Hydrogen in a hard sphere with a square-planar field and a magnetic field

In atomic units and without spin, H = ½(p + A)² − 1/r + 0.2(x⁴ − 6x²y² + y⁴), with A = (−y, x, 0), in the continuum ball r < 2, with ψ = 0 at its wall. Enclose E, the lowest level with L_z ≡ 2 mod 4 and odd parity in z. Levels are counted within that sector.

Bounds are rounded outwards (lower ones and floors down, upper ones up). Gaps come from the printed numbers.

Split off U = 0.2(x⁴ − 6x²y² + y⁴) + 0.5(x² + y²), which is at least −3.2 in the ball. The rest, including L_z, separates, and local energies bound its first levels:
level | orbital (m) | at least | with U = −3.2
1 | 4f (−2) | 3.342 | 0.142
2 | 4f (2) | 7.342 | 4.142
3 | 6h (−2) | 8.245 | 5.045
4 | 8k (−6) | 10.326 | 7.126
5 | 5f (−2) | 10.631 | 7.431
6 | 6h (2) | 12.245 | 9.045

Try f = r³(2 − r)Y(3, −2), where Y(ℓ, m) are normalized spherical harmonics with Condon–Shortley signs.
  (x⁴ − 6x²y² + y⁴)Y(3, −2) = r⁴[(8/33)Y(3, 2) − (16√11/429)Y(5, 2) + (0.022839)Y(7, 2) + (4√858/429)Y(7, −6)], and ⟨r⁴⟩ = 528/91.
  (x² + y²)Y(3, −2) = r²[(2/3)Y(3, −2) − (2√11/33)Y(5, −2)], and ⟨r²⟩ = 30/13.
With ⟨½p²⟩ = 55/8 and ⟨1/r⟩ = 11/16, E ≤ 6.875 − 0.6875 − 2 + 10/13 ≤ 4.957, and the variance is 25.93. Temple's bound E ≥ ⟨H⟩ − variance/(ρ − ⟨H⟩) needs a floor ρ under level 2 but above ⟨H⟩, and 4.142 is too low.

To raise it, replace U by sU − 3.2(1 − s), so that every level rises with s. A floor ρ for one level then stays valid at larger s. There, each negative root of (H − ρ)v = μ(H − ρ)²v in a basis gives a floor ρ + 1/μ for one of the levels below (Lehmann). With 200 polynomials, and each s chosen beforehand from their Ritz values:
s | floor used | new floors, from level 1 | seconds, given the matrices
0.4 | 9.045 for level 6 | 1.671, 5.673, 6.568, 8.758, 8.967 | 0.01
0.95 | 8.758 for level 4 | 3.758, 7.764, 8.643 | 0.01
1 | 8.643 for level 3 | 3.946, 7.953 | 0.01
With ρ = 7.953 as the floor for level 2, the single function f gives about 4.9567 − 25.93/2.996, so E ≥ −3.7. Two orthogonal functions, each normalized, do better:
function | row of H | row of H² | coefficient
r³(2 − r)Y(3, −2) | 4.9567, 3.2211 | 50.503, 125.523 | 15
r³(2 − r)(r − 3/2)Y(3, −2) | 3.2211, 14.6458 | 125.523, 479.248 | −4
That mixture has ⟨H⟩ ≈ 963.0583/241 ≈ 3.9961, ⟨H²⟩ ≈ 3968.383/241 ≈ 16.466 and variance 0.497, so 3.87 ≤ E ≤ 4.00.

Lehmann's lower bound is Temple's for the best mixture. Here it and Ritz's upper bound use polynomials in r, x, y and z that vanish at the wall, and Δ ≈ 4.01 is the distance to level 2.
degree | functions | Lehmann from 4.142 | Lehmann from 7.953 | Ritz | gap/Δ | seconds, given the matrices
4 | 2 | no bound | −3.6 | 5.0 | 2.1 | 0.005
5 | 4 | 1.2 | 3.891 | 3.973 | 0.020 | 0.003
6 | 8 | 2.8 | 3.919 | 3.962 | 0.011 | 0.003
7 | 12 | 3.55 | 3.937 | 3.956 | 0.0047 | 0.003
8 | 20 | 3.66 | 3.9405 | 3.9504 | 0.0025 | 0.004
10 | 40 | 3.9444 | 3.94676 | 3.94688 | 3.0e-5 | 0.004
12 | 70 | 3.9456 | 3.946805 | 3.946859 | 1.3e-5 | 0.006
14 | 112 | 3.9468487 | 3.94685186 | 3.94685203 | 4.2e-8 | 0.009

The best function has ⟨x⁴ − 6x²y² + y⁴⟩ ≈ −0.198 (f has 0) and ⟨x² + y²⟩ ≈ 1.23 (f has 1.54), and its largest weights are 0.9950 on Y(3, −2), 0.0023 on Y(3, 2), 0.0014 on Y(5, −2), 0.0011 on Y(7, −6) and 1.1e-4 on Y(5, 2) (uncertified).

Scaling the applied fields:
factor | steps in s | level 2's floor before | after | lower | upper
0.1 | 1 | 5.222 | 5.549 | 5.14736 | 5.14737
0.3 | 1 | 4.982 | 6.001 | 4.79553 | 4.79554
0.7 | 2 | 4.502 | 7.051 | 4.23981 | 4.23982
1 | 3 | 4.142 | 7.953 | 3.94685 | 3.94686
1.3 | 5 | 3.485 | 8.553 | 3.75180 | 3.75181